Ground-state phase diagram of the lattice gas on the bcc lattice

The infinite bcc lattice consists of the integer points (x, y, z) with all three coordinates even or all odd, with metric R² = x² + y² + z². Each site has an occupation n = 0 or 1, and H = Σ V nᵢnⱼ + Σ Y nᵢnⱼnₖnₗ − Σ μ nᵢ, counting each pair once, with couplings labelled by symmetry class. Y acts on every image of the tetrahedron (0,0,0), (2,0,0), (1,−1,1), (1,1,1) (6 per site).

class | R² | example | pairs per site
1 | 3 | (0,0,0) to (1,1,1) | 4

Bound the ground-state energy per site, E₀, for all real V₁, Y and μ.

With spatial averages θ = ⟨n⟩, P = ⟨nᵢnⱼ⟩ and U = ⟨nᵢnⱼnₖnₗ⟩, the energy per site is E = −μθ + 4V₁P₁ + 6YU. An inequality that holds in every state of a small cluster can be averaged over all the cluster's symmetry images. That makes it a linear constraint on these moments in any configuration, periodic or not. Below, a, b, c, … are the values on a cluster's sites, in order, and brackets give the classes of their pairs.

On the pair a (0,0,0), b (1,1,1) [in class 1], L₁ = ⟨(1−a)(1−b)⟩ = 1 − 2θ + P₁ ≥ 0.
On the tetrahedron a (0,0,0), b (2,0,0), c (1,−1,1), d (1,1,1), add these lines, whose means follow the arrows:
  ac + ad + bc + bd → 4P₁
  −4abcd → −4U
Over 2⁴ states the least sum is 0, so L₂ = P₁ − U ≥ 0.
On the sites of L₂, add:
  2(a + b + c + d) → 8θ
  −3(ac + ad + bc + bd) → −12P₁
  4abcd → 4U
Over 2⁴ states the least sum is 0, so L₃ = 2θ − 3P₁ + U ≥ 0.

These, with the obvious U ≥ 0, enclose a polytope with 4 vertices. As E is linear, its least value at a vertex bounds E₀ from below.

vertex | k with Lₖ = 0 | θ | P₁ | U | E
I | 1, 2, 3 | 1 | 1 | 1 | 4V₁ + 6Y − μ
II | 2, 3 | 0 | 0 | 0 | 0
III | 1, 2 | 1/2 | 0 | 0 | −μ/2
IV | 1, 3 | 3/4 | 1/2 | 0 | (8V₁ − 3μ)/4

Periodic structures realize these:
I: the full lattice.
II: the empty lattice.
III: particles only where x ≡ 0 mod 2 (2-site cell, B2 order).
IV: vacancies only where x + y + z ≡ 0 mod 4 (4-site cell, D0₃ order).

As all 4 are realized, the bound is always exact. A realized vertex is a ground state wherever no adjacent vertex (in brackets) is lower:
I: μ ≥ 4V₁ + 6Y (II), μ ≥ 8V₁ + 12Y (III), μ ≥ 8V₁ + 24Y (IV).
II: 4V₁ + 6Y ≥ μ (I), μ ≤ 0 (III), 8V₁ ≥ 3μ (IV).
III: 8V₁ + 12Y ≥ μ (I), μ ≥ 0 (II), 8V₁ ≥ μ (IV).
IV: 8V₁ + 24Y ≥ μ (I), 3μ ≥ 8V₁ (II), μ ≥ 8V₁ (III).

The last table starts from the box in which each moment has its own range, and admits the Lₖ by cluster size. It counts the region's vertices and those that a structure realizes. The searches whose results were kept took 0.02 s, with candidate clusters and inequalities already listed.

inequalities | vertices | realized | relative volume
none | 8 | 2 | 24.0
up to 2 sites | 8 | 3 | 18.0
up to 4 sites | 4 | 4 | 1.00